The occupation of 2πu in HgH₂ from density matrices under an energy cap

HgH₂ is linear, in the order H–Hg–H along z. It has Hg–H = 1.66 Å. Ĥ is the Coulomb Hamiltonian of 4 electrons (18 more are frozen) in 9 orbitals: 3σg² 2σu² of Hartree–Fock (RHF) in def2-TZVP (whose core potential replaces a further 60 electrons, not counted in the labels), and the span of their 7 most occupied MP2 natural virtuals. Its rounded integrals define a finite-basis problem, not the continuum one. Energies are in mEh, with totals counted from E(RHF) = −153.650 Eh. The Fock levels are 3σg −462, 2σu −396, 2πu 243, 4σg 355, 3σu 610, 2πg 717 and 4σu 742. Percentages are uncertified weights of vectors in excitations i → a of the RHF determinant (only the largest are listed).

ψ is the lowest of 96 ¹Ag states (in D₂h), and A is the occupation of 2πu, the number of electrons in that shell. Operators are projected on these states. Enclose ⟨A⟩ in ψ by semidefinite programs over the 318 elements of the one- and two-electron density matrices, given the electron number N, the spin S and an upper bound U on the energy. Bounds are rounded outwards. Widths are taken from the printed bounds; other table entries, intermediate steps and diagnostics use unrounded values.

The one-electron matrix of A has the rounded eigenvalues 0 (×7), 1 (×2). Filling the unrounded ones from either end with 2 pairs gives A₋ = 0 ≤ A ≤ A₊ = 4. Every state has ⟨O†O⟩ ≥ 0 for O ~ aa (D), a†a† (Q) and a†a (G), and ⟨O†O + OO†⟩ ≥ 0 for aaa (T1) and a†aa (T2). For O ~ a†a that keep its spin and spatial symmetry, the eigenstate ψ also obeys 4 Brillouin equations ⟨[Ĥ, O]⟩ = 0 (B) and, being the lowest, stability, ⟨[O†, [Ĥ, O]]⟩ ≥ 0 (St). So ⟨A⟩ lies between the extremes of A over all density matrices that pass these tests and have ⟨Ĥ⟩ ≤ U; no gap is needed. With U = −37.24, from full CI, verified dual solutions give these intervals, whose widths are in units of 0.0212, the distance from RHF's 0 to the uncertified true 0.0212:
conditions | largest block | seconds | energy ≥ | ⟨A⟩ | width
D and occupations ≤ 2 | 13 | 0.28 | −379 | [A₋, 0.78] | 37
DQ | 13 | 0.34 | −66 | [0.00, 0.20] | 9.4
DQG | 17 | 0.67 | −39.1 | [0.009, 0.045] | 1.7
DQG + B | 17 | 0.79 | −39.1 | [0.009, 0.045] | 1.7
DQG + T1 + T2 | 123 | 28 | −37.275 | [0.0189, 0.0237] | 0.23
DQG + T1 + T2 + B | 123 | 15 | −37.275 | [0.0189, 0.0237] | 0.23

B removes under 3% of the DQG width. It cannot raise the energy bound, since the relaxed set is closed under orbital rotations. T1 and T2 take the distance from that bound to U from 1.86 to 0.035, for which a square-root law predicts a width of 0.036×√(0.035/1.86) ≈ 0.0049; it is 0.0048. Keeping occupations between 0 and 2, DQG + B gives [A₋, 0.23] without D, [0.007, 0.050] without Q and [0.00, 0.20] without G.

On states of this N and S, with the squares O†O sorted by O's spin, the DQG certificates read, with rounded multipliers, A − 0.009 ⪰ 0.00301(U − Ĥ) + squares, whose mean in ψ includes 37% from singlet G, 23% from triplet D and 22% from triplet G; and 0.045 − A ⪰ 0.00698(U − Ĥ) + squares, whose mean in ψ includes 31% from singlet G, 28% from singlet D and 19% from triplet D. DQG's extreme one-electron density matrices (uncertified) differ most in:
element | of A | at the minimum | in ψ | at the maximum
3σg | 0 | 1.983 | 1.972 | 1.949
2πu (one orbital) | 1 | 0.005 | 0.011 | 0.022
3σg–4σg | 0 | 0.013 | 0.018 | 0.025
2σu | 0 | 1.963 | 1.963 | 1.958
The minimum has a violated doublet T2 condition, led by a†(2σu) a(3σg) a(4σg). The maximum has a violated doublet T2 condition, led by a†(3σg) a(2σu) a(3σg).

Looser caps give these intervals, beside the extremes over genuine states under the same cap:
cap U | all ¹Ag states (uncertified) | DQG | DQG + B | DQG + B + St
none | – | [A₋, A₊] | [A₋, A₊] | [A₋, A₊]
0 (RHF) | [0.00, 0.18] | [A₋, 0.19] | [A₋, 0.19] | [A₋, 0.19]
−36.5 (CISD) | [0.012, 0.034] | [0.007, 0.050] | [0.007, 0.050] | [0.007, 0.050]
−37.24 (full CI) | [0.0203, 0.0220] | [0.009, 0.045] | [0.009, 0.045] | [0.009, 0.045]